Sturmian bounds for LiH₁₂¹⁴⁺ as a capped hexagonal antiprism

Nuclei 1–6 (charge 1) are at height z = 0.3, 0.5 from the z axis, at azimuths 0°, 60°, …, 300°; nuclei 7–12 (charge 1) are at height z = −0.3, 0.5 from the z axis, at azimuths 30°, 90°, …, 330°; nucleus 13 (charge 3) is at (0,0,0.6). They are held fixed. An electron in ℝ³, at distances r₁, …, r₁₃ from them, has H = −½Δ − 1/r₁ − … − 1/r₁₂ − 3/r₁₃ in atomic units. We enclose its ground energy E.

Bounds are rounded outwards (lower ones down, upper ones up), and the ratios Mv/v up for E's lower bound and down for its upper one. Gaps and percentages of −E come from the printed bounds.

The point group C₆v makes the sites within {1–6} and {7–12} equivalent. The table gives the distances Rᵢⱼ, the potential of the other charges Zⱼ, and ⟨H⟩ (rounded up) in each nucleus's own 1s orbital. Distances, overlaps and matrices are shown rounded, but used unrounded.
site | to 1–6 | to 7–12 | to 13 | Σ Zⱼ/Rᵢⱼ | 1s energy
1 | 0.5 (×2), 0.866 (×2), 1 | 0.653 (×2), 0.927 (×2), 1.14 (×2) | 0.583 | 19.4 | −11.7
7 | 0.653 (×2), 0.927 (×2), 1.14 (×2) | 0.5 (×2), 0.866 (×2), 1 | 1.03 | 17.2 | −11.2
13 | 0.583 (×6) | 1.03 (×6) | – | 16.1 | −19.7
Site 13 gives E ≤ −19.7, and merging all 15 units of charge gives E ≥ −112.5.

In the inner product of −½Δ + k²/2, k/rᵢ = Σₙ Pᵢₙ/n, where Pᵢₙ projects on the n² Sturmians of shell n about site i (hydrogen orbitals, all with exponent k). So H ≥ −k²/2 exactly when K = Σ ZᵢPᵢₙ/n is at most k (Birman–Schwinger). Past shell N, replacing 1/n by 1/(N+1) raises K and gives a lower bound on E, while replacing it by 0 gives an upper bound. As Σₙ Pᵢₙ = 1, either leaves a finite matrix.

For N = 1, K ≤ 7.5 + ½Σ ZᵢPᵢ₁, and that sum's nonzero eigenvalues are those of Mᵢⱼ = S(Rᵢⱼ)Zⱼ, with the overlap S(R) = (1+kR)e^(−kR). For a positive v, the top one lies between the least and greatest (Mv)ᵢ/vᵢ (Collatz–Wielandt). At k = 9.1, S(0.5) = 0.059, S(0.583) = 0.031, S(0.653) = 0.018, S(0.866) = 0.0034, S(0.927) = 0.0020, S(1) = 0.0011, S(1.03) = 0.00088 and the rest are under 0.0005. Here are M, with its columns summed over equivalent sites, and a v:
M | 1–6 | 7–12 | 13 | v | Mv/v
1 | 1.125 | 0.041 | 0.094 | 1 | 1.261
7 | 0.041 | 1.125 | 0.003 | 1 | 1.169
13 | 0.188 | 0.005 | 3 | 1 | 3.194
So K ≤ 7.5 + 3.194/2 ≤ 9.1, and E ≥ −41.405.
For the upper bound, K ≥ Σ ZᵢPᵢ₁. At k = 4.1, S(0.5) = 0.393, S(0.583) = 0.310, S(0.653) = 0.252, S(0.866) = 0.131, S(0.927) = 0.107, S(1) = 0.085, S(1.03) = 0.077 and S(1.14) = 0.053. Here are M, with its columns summed over equivalent sites, and a v:
M | 1–6 | 7–12 | 13 | v | Mv/v
1 | 2.131 | 0.826 | 0.931 | 4 | 4.174
7 | 0.826 | 2.131 | 0.230 | 2 | 4.588
13 | 1.863 | 0.460 | 3 | 7 | 4.195
So K reaches 4.174 ≥ 4.1, and E ≤ −8.405.

More shells, with k tuned, give these bounds in interval arithmetic. Only functions invariant under C₆v are needed, as the ground state is positive.
N | functions | tail 15/(N+1) | lower | upper | gap/(−E) | time
1 | 3 | 15/2 | −40.6 | −8.6 | 148% | 10 ms
2 | 11 | 5 | −25.8 | −14.3 | 53% | 10 ms
3 | 26 | 15/4 | −22.5 | −18.7 | 18% | 10 ms
4 | 50 | 3 | −21.9 | −20.7 | 5.6% | 10 ms
6 | 133 | 15/7 | −21.65 | −21.45 | 0.93% | 30 ms
8 | 279 | 5/3 | −21.606 | −21.526 | 0.37% | 90 ms
12 | 827 | 15/13 | −21.586 | −21.559 | 0.13% | 0.7 s
16 | 1833 | 15/17 | −21.581 | −21.568 | 0.060% | 3.7 s
From N = 8 to 16 the gap falls like N^−2.6. The upper bound passes site 13's −19.7 by N = 4. An uncertified Ritz calculation in 604 Gaussians gives −21.576.

A cut only misprices the weight beyond it. Here, uncertified, are the N = 16 trial state's weights ⟨Pᵢₙ⟩ in percent, the Gaussians' ⟨1/rᵢ⟩ = −∂E/∂Zᵢ, and the same derivative of the N = 2 lower bound.
site | n=1 | 2 | 3 | 4 | 5 | 6 | n>6 | ⟨1/rᵢ⟩ | at N=2
1 | 11.0 | 34.6 | 38.3 | 12.8 | 1.5 | 0.6 | 1.2 | 1.82 | 2.37
7 | 2.4 | 12.4 | 29.3 | 32.6 | 15.4 | 3.3 | 4.6 | 1.24 | 2.10
13 | 43.6 | 36.3 | 16.6 | 3.0 | 0.3 | 0.1 | 0.1 | 2.78 | 5.99
So ⟨−½Δ⟩ ≈ −21.58 + 6×1.82 + 6×1.24 + 3×2.78 ≈ 5.1. Cutting only some sites from 12 shells to 2 drops the lower bound from −21.59 to −23.95 for {7–12} (11% of −E), −22.10 for {1–6} (2.4%) and −21.64 for {13} (0.23%).

Taking one nucleus away, with the others fixed, releases its repulsion less the rise in E:
removed | N | new E | repulsion lost | net energy released
1 | 7 | [−19.90, −19.78] | [19.430, 19.431] | [17.62, 17.77]
7 | 7 | [−20.42, −20.30] | [17.199, 17.200] | [15.91, 16.06]
13 | 16 | [−15.6476, −15.6456] | [48.352, 48.353] | [42.416, 42.433]
Losing nucleus 13 provably releases most among these.